Is there a gap in a four-state chain with the moves 03 ↔ 11, 10 ↔ 20 and 12 ↔ 21 ↔ 22?

Each site of an infinite chain has the states |0⟩, |1⟩, |2⟩, |3⟩, and H = Σhᵢ, where hᵢ acts on 2 consecutive sites as P₁ + P₂ + P₃, with orthogonal projectors on
P₁: |03⟩ − |11⟩
P₂: 3|10⟩ − |20⟩
P₃: 2|12⟩ − |21⟩ + 2|22⟩
Bound Δ, the infimum of the positive spectrum over all finite defects and domain walls between zero-energy states.

All bounds are rounded outwards (lower ones down, upper ones up). The percentage width comes from the printed bounds.

The moves conserve the count N(1) + N(2) + 2N(3). Up to period 3, the repeating patterns on which no term acts are 0, 3, 13, 23, 013, 023, 133 and 233.

Upper bounds. H maps a finite defect in such patterns only to other shapes and positions of it, and any positive level among these is at least Δ. A search of hundreds of defects for low levels gave these examples:
- …000 333… and …000 11 333… form a closed class, which stays in place. On it 2H = [[1,−1], [−1,1]]. Here there is 1 zero mode, and the next level is 1.
- …000 3 000…, …000 11 000…, …000 12 000…, …000 21 000… and …000 22 000… form a closed class, which stays in place. On it 90H = [[45,−45,0,0,0], [−45,126,−27,0,0], [0,−27,49,−20,40], [0,0,−20,91,−47], [0,0,40,−47,49]]. Here there is 1 zero mode, and the next level is at most 0.2643, a root of 360x⁴ − 1440x³ + 1882x² − 884x + 127.
- …000 30 333… belongs to a closed class of 29 shapes, which stays in place. Here there is 1 zero mode, and the next level is at most 0.00591505.

On 3 sites, h₁+h₂ splits the strings on which it acts into connected classes:
003 011 (and 7 more with this spectrum): [[1,−1], [−1,1]]/2, eigenvalues 0, 1
012 021 022 (and 2 more with this spectrum): [[4,−2,4], [−2,1,−2], [4,−2,4]]/9, eigenvalues 0 (×2), 1
030 110 120 210 220: [[45,−45,0,0,0], [−45,126,−27,0,0], [0,−27,49,−20,40], [0,0,−20,91,−47], [0,0,40,−47,49]]/90, characteristic polynomial x(360x⁴ − 1440x³ + 1882x² − 884x + 127), eigenvalues 0, 0.264, 0.519, 1.48, 1.74
the 12 strings connected to 031: eigenvalues 0 (×3), 0.142, 0.273, 0.708, 0.852, …

Lower bounds. Let εₘ be the least nonzero level of m consecutive terms with open ends. Terms more than 1 apart commute, so their products are ≥ 0, and ‖h‖ ≤ 1. Squaring the block and adding its translates, as Knabe did, then gives Δ ≥ (mεₘ − 1)/(m − 1), which no length below makes positive. More flexibly, a semidefinite program makes Σᵢⱼhᵢhⱼ/(m − |i − j|) − γΣhᵢ/m + Y⊗1 − 1⊗Y ≥ 0 on the block, where Y acts on the excited states of m − 1 terms, within each class of strings that they connect. Over all translates Y cancels and only distant products are missing, so H² ≥ γH and Δ ≥ γ.
m | largest matrix | εₘ ≥ | in the class of | unknowns in Y | γ | seconds
2 | 12 | 0.1415 | 031 | 3 | fails (≈ −0.61) | 0.03
3 | 29 | 0.00591 | 0303 | 66 | fails (≈ −0.17) | 0.09
4 | 70 | 0.00591 | 00303 | 729 | fails (≈ −0.019) | 0.9
5 | 169 | 0.00591 | 000303 | 5915 | 0.00591503 | 44

What mattered at m = 5. Each version of that inequality is limited by a worst block state (uncertified), whose products at distance 0, 1, … add up to about the best γ, in units of its energy. With Y = 0 it has 13, 31, 31, 20, 5% of its energy on successive terms (averaged over degenerate states), whereas Y forces equal shares.
version | % of its energy in the leading parts of h | products by distance | γ
Y = 0 | P₁: 55, P₂: 44, P₃: 1 | 1.000, −1.292, 0.074, ≈0, ≈0 | none
no products beyond distance 1 | P₁: 63, P₂: 35, P₃: 2 | 1.000, −1.152 | none
full | P₁: 64, P₂: 36, the rest: <1 | 1.0000, −1.0735, 0.0794, ≈0, ≈0 | 0.00591503

So 0.00591503 ≤ Δ ≤ 0.00591505, a width of under 0.001% of the upper bound.